The Ising ferromagnet in a field on a two-dimensional net with coordination 4, from its Lee–Yang zeros

The infinite net has sites A, B and C in each cell (r₁,r₂). The bonds are A–A(0,1), A–C, A–C(−1,0), B–B(0,1), B–C, B–C(−1,0) and their translates, where a bare letter means cell 0. Relative to all spins up, each bond of unlike spins has weight u = e^(−2βJ) = 3/5, and each down spin z = e^(−2βh) = 2/3. Bound p = lim (ln Z)/N per site.

Bounds, including that on the zeros' angle, are rounded outwards (lower ones down, upper ones up). Gaps come from the printed numbers.

By Lee and Yang all zeros lie at z = e^(iθ), so p is the mean of g(x) = ½ ln(1/9 + (2/3)x) over x = 2 − 2cos θ in [0, 4], and g's derivatives alternate in sign. The cluster expansion p = Σ bₖzᵏ gives cₖ = ⟨cos kθ⟩ = −k bₖ, and then ⟨x⟩ = 2 − 2c₁, ⟨x²⟩ = 6 − 8c₁ + 2c₂, and so on.

A cell has three sites of coordination 4, six bonds, no triangles and one four-ring. Expanding the density of down spins on Weitz's tree of self-avoiding walks gives:
b₁ = u⁴, so c₁ = −81/625
b₂ = 2u⁶ − (5/2)u⁸, so c₂ ≈ −0.1026
b₃ = 6u⁸ − 16u¹⁰ + (31/3)u¹², so c₃ ≈ −0.07957
b₄ = (1/3)u⁸ + (62/3)u¹⁰ − 89u¹² + (362/3)u¹⁴ − (635/12)u¹⁶, so c₄ ≈ −0.06584
b₅ = (8/3)u¹⁰ + 75u¹² − (1424/3)u¹⁴ + (3034/3)u¹⁶ − 920u¹⁸ + (4588/15)u²⁰, so c₅ ≈ −0.05235
b₆ = 20u¹² + 256u¹⁴ − 2435u¹⁶ + (22016/3)u¹⁸ − 10396u²⁰ + 7126u²² − (11459/6)u²⁴, so c₆ ≈ −0.04303
The next cₖ are about −0.0349, −0.0274, −0.0198, −0.0128, −0.00611.

For k = 0, 1, …, the moments mₖ = ⟨xᵏ⟩ begin 1, 1412/625, 533712/78125, then about 22.8154, 79.9087, 287.747. The means of (4 − x)xᵏ begin 1088/625, 172288/78125, then about 4.51063, 11.3530, 31.8875. These means, and the rules and series below, use the unrounded cₖ.

A Gauss, Radau or Lobatto rule replaces the spectrum by a few weighted nodes with the same moments up to order K, fixing none, one or both ends of x's range as nodes. The others are the roots of a polynomial that is orthogonal under the weight which vanishes at those ends. The rule integrates a Hermite interpolant of g, whose remainder has one sign, so rules with a node at 0 give lower bounds and the others upper bounds.
K = 1: Lobatto gives (272/625) g(0) + (353/625) g(4) ≈ −0.4781 + 0.2885, so p ≥ −0.190.
   Gauss gives g(1412/625), so p ≤ 0.241.
K = 2: Radau gives 0.2529 g(0) + 0.7471 g(3.024) ≈ −0.278 + 0.282, so p ≥ 0.004.
   Radau gives 0.6369 g(1.267) + (659/1815) g(4) ≈ −0.0144 + 0.1855, so p ≤ 0.172.
K = 3: Lobatto gives 0.1657 g(0) + 0.5516 g(2.045) + 0.2827 g(4) ≈ −0.182 + 0.107 + 0.144, so p ≥ 0.069.
   Gauss, from the roots of x² − 4.273x + 2.822, gives 0.4535 g(0.8164) + 0.5465 g(3.457) ≈ −0.0958 + 0.2410, so p ≤ 0.146.
K = 4: Radau, from the roots of x² − 5.0596x + 5.2007, gives 0.1157 g(0) + 0.43213 g(1.4347) + 0.4522 g(3.625) ≈ −0.1271 + 0.0141 + 0.2097, so p ≥ 0.096.
   Radau, from the roots of x² − 3.2843x + 1.5695, gives 0.3445 g(0.5805) + 0.4341 g(2.704) + 0.2214 g(4) ≈ −0.120 + 0.141 + 0.113, so p ≤ 0.134.

Gaps are relative to the last row's midpoint, p ≈ 0.123, and K = 9 is skipped.
K | p ≥ | p ≤ | gap/p
5 | 0.109 | 0.129 | 16%
6 | 0.115 | 0.126 | 8.9%
7 | 0.1188 | 0.1245 | 4.6%
8 | 0.1205 | 0.1238 | 2.7%
10 | 0.1221 | 0.1232 | 0.89%
11 | 0.12241 | 0.12299 | 0.47%
These rules and 11 exact moments took 4 s. Up to K = 1 the lower rules don't beat the trivial p ≥ 0. The cluster expansion begins with about 0.08640 + 0.02281 + 0.007859 + 0.003251 ≈ 0.1203. Over a range of z, K = 8 gives:
z | p ≥ | p ≤
1/10 | 0.013501 | 0.013502
1/4 | 0.036098 | 0.036099
1/2 | 0.08228 | 0.08258
2/3 | 0.1205 | 0.1238
3/4 | 0.1412 | 0.1494
9/10 | 0.171 | 0.208

The magnetization is M = ⟨(5/9)/(1/9 + (2/3)x)⟩. That function's derivatives have the opposite signs, so the K = 11 rules swap sides and give 0.630 ≤ M ≤ 0.644. The lowest node of the upper rule for p, x = 0.176, proves that zeros come within 0.423 radians of z = 1.